Weighted clusters for the spin-1/2 ring-exchange model on the pendant-spin rutile net, J = (0.3, 1, 0.3, 0.4), K = 1

Spins 1/2 sit on the infinite rutile net with one extra site hanging from every site. Its 3D cell has twelve sites (A1, A2, B1 to B4, C1, C2, D1 to D4), and B1(1,−1,0) is B1 shifted by (1,−1,0) cells. Each cell's 18 bonds form four symmetry classes:
class 1, J₁ = 0.3: A1–B3, A1–B4, A2–B1(1,−1,0), A2–B2 (making three-site paths)
class 2, J₂ = 1: A1–B1, A1–B1(0,0,−1), A1–B2, A1–B2(0,0,−1), A2–B3(0,−1,0), A2–B3(0,−1,1), A2–B4(1,0,0), A2–B4(1,0,1) (making one-dimensional strands)
class 3, J₃ = 0.3: A1–C1, A2–C2 (to the pendant sites, making dimers)
class 4, J₄ = 0.4: B1–D1, B2–D2, B3–D3, B4–D4 (to the pendant sites, making dimers)
H = Σ J Sᵢ·Sⱼ + K Σ R counts each bond once, with K = 1 and ħ = 1. Each cell has a term R on the rings A1–B1–A1(0,0,1)–B2 and A2–B3(0,−1,1)–A2(0,0,1)–B4(1,0,1). It is the cyclic permutation of the four spins plus its inverse. Bound the ground-state energy per site, e.

Bounds are rounded outwards (lower ones down, upper ones up). Unless stated otherwise, gaps and percentages come from the printed numbers.

Let c₁, c₂, c₃, c₄ be the means of ⟨S·S⟩ over each class and r that of ⟨R⟩ over the rings. Then e = 0.1 c₁ + (2/3)c₂ + 0.05 c₃ + (2/15)c₄ + (1/6)r. One bond has S·S = −3/4, 1/4 at total spin 0, 1, with levels −0.225, 0.075 in classes 1 and 3; −0.75, 0.25 in class 2; −0.3, 0.1 in class 4. R lies between −2 and 2. Term by term, e ≥ −(1/2) × 0.225 − (2/3) × 0.75 − (1/3) × 0.3 − (1/6) × 2 > −1.0459.

Any state bounds e from above. These repeat a unit along the given cell vectors, perhaps with commuting or disjoint gates on top, so that interval arithmetic can evaluate them on the infinite lattice.
optimized unit | repeated by | e ≤
twelve unentangled spins | (1,0,0) (0,1,0) (0,0,1) | −0.2375 + 10⁻⁶
two 12-site clusters | (1,0,0) (0,1,0) (0,0,2) | −0.3685
two 12-site clusters joined by two 4-site gates | (1,0,0) (0,1,0) (0,0,2) | −0.4049

For Anderson's cluster bound, spread one cell's total couplings, 1.2 for c₁, 8 for c₂, 0.6 for c₃, 1.6 for c₄ and 2 for r, over the matching terms in a cluster, to make an operator W. Averaged over its symmetry copies, ⟨W⟩ = 12e in the ground state, so e ≥ λ/12 for its lowest eigenvalue λ. The weights can be tuned, and other terms added with weights that cancel over equivalent places, since neither changes that average. These are five of 38 clusters tried with tuned weights, each the best trade-off of bound and simplicity in its size range, except IV, picked as a weaker contrast:
I, D1 with its one neighbour and seven further sites: D1, B1, A2(−1,1,0), A1, A1(0,0,1), B2, D2, C1, C1(0,0,1)
II, a class-2 bond with eight of its nine neighbours and one further site: A1, B1, B2, A1(0,0,1), C1, D1, B1(0,0,−1), B3, B4, B2(0,0,−1), A1(0,0,−1)
III, a class-2 bond with its nine neighbours and two further sites: A1, B1, B2, A1(0,0,1), C1, D1, B1(0,0,−1), A2(−1,1,0), B3, B4, B2(0,0,−1), A1(0,0,−1), D2
IV, A1 with six of its seven neighbours and six further sites: A1, B3, B4, B1, B2, B1(0,0,−1), B2(0,0,−1), A1(0,0,1), A1(0,0,−1), D3, D4, C1(0,0,1), C1(0,0,−1)
V, a class-2 bond with its nine neighbours and three further sites: A1, B1, B2, A1(0,0,1), C1, D1, B1(0,0,−1), A2(−1,1,0), B3, B4, B2(0,0,−1), A1(0,0,−1), D2, D1(0,0,−1)

The table has certified lower bounds on e, with the number of free weights in brackets. The gap is from a row's best bound to the best trial state's energy, relative to 0.4466, that state's depth below the infinite-temperature energy 1/24.
cluster | sites | bonds by class | equal weights | tuned weights | added pair terms | added four-site terms | gap | seconds
I | 9 | 1+4+2+2 | −0.5585 | −0.5565 (2) | −0.5560 (6) | −0.5560 (54) | 34% | 0.3
II | 11 | 2+8+1+1 | −0.5427 | −0.4755 (8) | −0.4704 (24) | not run | 15% | 1
III | 13 | 3+8+1+2 | −0.5141 | −0.4670 (10) | −0.4612 (36) | not run | 13% | 7
IV | 13 | 2+8+2+2 | −0.5571 | −0.5208 (1) | none free | none free | 26% | 0.7
V | 14 | 3+8+1+3 | −0.5115 | −0.4649 (11) | −0.4591 (45) | not run | 12% | 21
On V, tuned weights close 44% of the gap from −0.5115 and added pair terms 5.4%. The 11 sites of II beat the 13 of IV by 0.0504.

Number the sites of V from 1 to 14. Each row's terms share its weight evenly.
for | terms | equal weight | mean in a ground state of that W | tuned weight
c₁ | 1–9, 1–10 | 0.8 | −0.215 | 1
c₁ | 2–8 | 0.4 | −0.226 | 0.2
c₂ | 1–2 | 1 | −0.066 | 1.9
c₂ | 1–3 | 1 | −0.093 | 1.9
c₂ | 1–7 | 1 | −0.062 | 1.9
c₂ | 1–11 | 1 | −0.124 | 1.6
c₂ | 2–4 | 1 | −0.371 | 0.3
c₂ | 3–4 | 1 | −0.426 | 0.2
c₂ | 7–12 | 1 | −0.323 | 0.3
c₂ | 11–12 | 1 | −0.457 | −0.1
c₃ | 1–5 | 0.6 | −0.277 | 0.6
c₄ | 2–6 | 8/15 | −0.285 | 0.6
c₄ | 3–13 | 8/15 | −0.268 | 0.5
c₄ | 7–14 | 8/15 | −0.395 | 0.5
r | 1–2–4–3 | 1 | −1.619 | 1.1
r | 12–7–1–11 | 1 | −1.664 | 0.9
Equal weights let c₂ be −0.457 on 11–12 but −0.062 on the equivalent 1–7. Tuning gives these two terms the weights −0.10 and 1.9, and both means become −0.242 in a mixture of the tuned W's lowest states. For total Sᶻ = 0, 1, 2, 3, 4, W's lowest levels are −5.5804, −5.5737, −5.5520, −5.4607, −5.2980, and no other sector goes below the least of them. With these rounded weights, interval Cholesky factorization proves W ≥ −5.5804, so e ≥ −0.4651. The table's −0.4649 comes from a separate certificate, with the weights tuned to seven decimals.

That optimum still tells apart operators that the lattice makes equivalent. Added terms equalize the sets (a), (b) and (c) in turn, each the best of up to four tried, using seven of the 34 further free weights.
set | added terms | mean just before its turn | weight
(a) | S·S on 2–13 | −0.194 | 0.22
(a) | S·S on 3–6 | −0.204 | 0.05
(a) | S·S on 11–14 | −0.401 | −0.27
(b) | S·S on 4–9, 4–10 | −0.247 | −0.09
(b) | S·S on 7–8 | −0.071 | 0.16
(b) | S·S on 9–12, 10–12 | −0.226 | −0.07
(c) | S·S on 2–5 | 0.032 | 0.06
(c) | S·S on 3–5 | 0.034 | 0.06
(c) | S·S on 5–7 | −0.025 | −0.12
(c) | S·S on 5–11 | −0.014 | 0
The 16 earlier weights are now 1, 0.2, 1.84, 1.7, 2.02, 1.66, 0.22, 0.07, 0.4, 0.09, 0.6, 0.64, 0.4, 0.56, 1.04, 0.96. With this rounding, W ≥ −5.5183, so e ≥ −0.4599, a gain of 0.0052. With unrounded weights, the three steps bring 73%, 21% and 6% of the gain. The table's −0.4591 comes from a separate certificate, with all 45 free weights tuned to seven decimals.

The best lower bound is the table's entry for V with added pair terms, whose certificate isn't printed. So −0.4591 ≤ e ≤ −0.4049, which is 0.1674 to 0.2216 below the unentangled state's −0.2375.
uncertified mean | optimum of cluster V | best trial state | difference × coefficient in e
c₁ | −0.1102 | −0.0625 | 0.0048
c₂ | −0.2433 | −0.2279 | 0.0103
c₃ | −0.1347 | −0.1828 | −0.0024
c₄ | −0.3815 | −0.4369 | −0.0074
r | −1.3694 | −1.0760 | 0.0489
The last column adds up to 0.0542, which is cluster V's gap.

Retuning cluster III, without added terms, at other values of K gives these bounds, beside some of its uncertified means:
K | e ≥ | r
0.25 | −0.3306 | −0.31
0.5 | −0.3602 | −1.03
0.75 | −0.4100 | −1.31
1.25 | −0.5265 | −1.44
1.5 | −0.5868 | −1.45
2 | −0.7083 | −1.46
Used as a trial state at another K, the original ground state has energy e + ((1/6)r)(K − 1), which can't be below that row's bound. Since e ≤ −0.4049, K = 2 gives r ≥ (−0.7083 + 0.4049)/(1/6) ≥ −1.821 and K = 0.25 gives r ≤ (−0.3306 + 0.4049)/(−0.125) ≤ −0.594.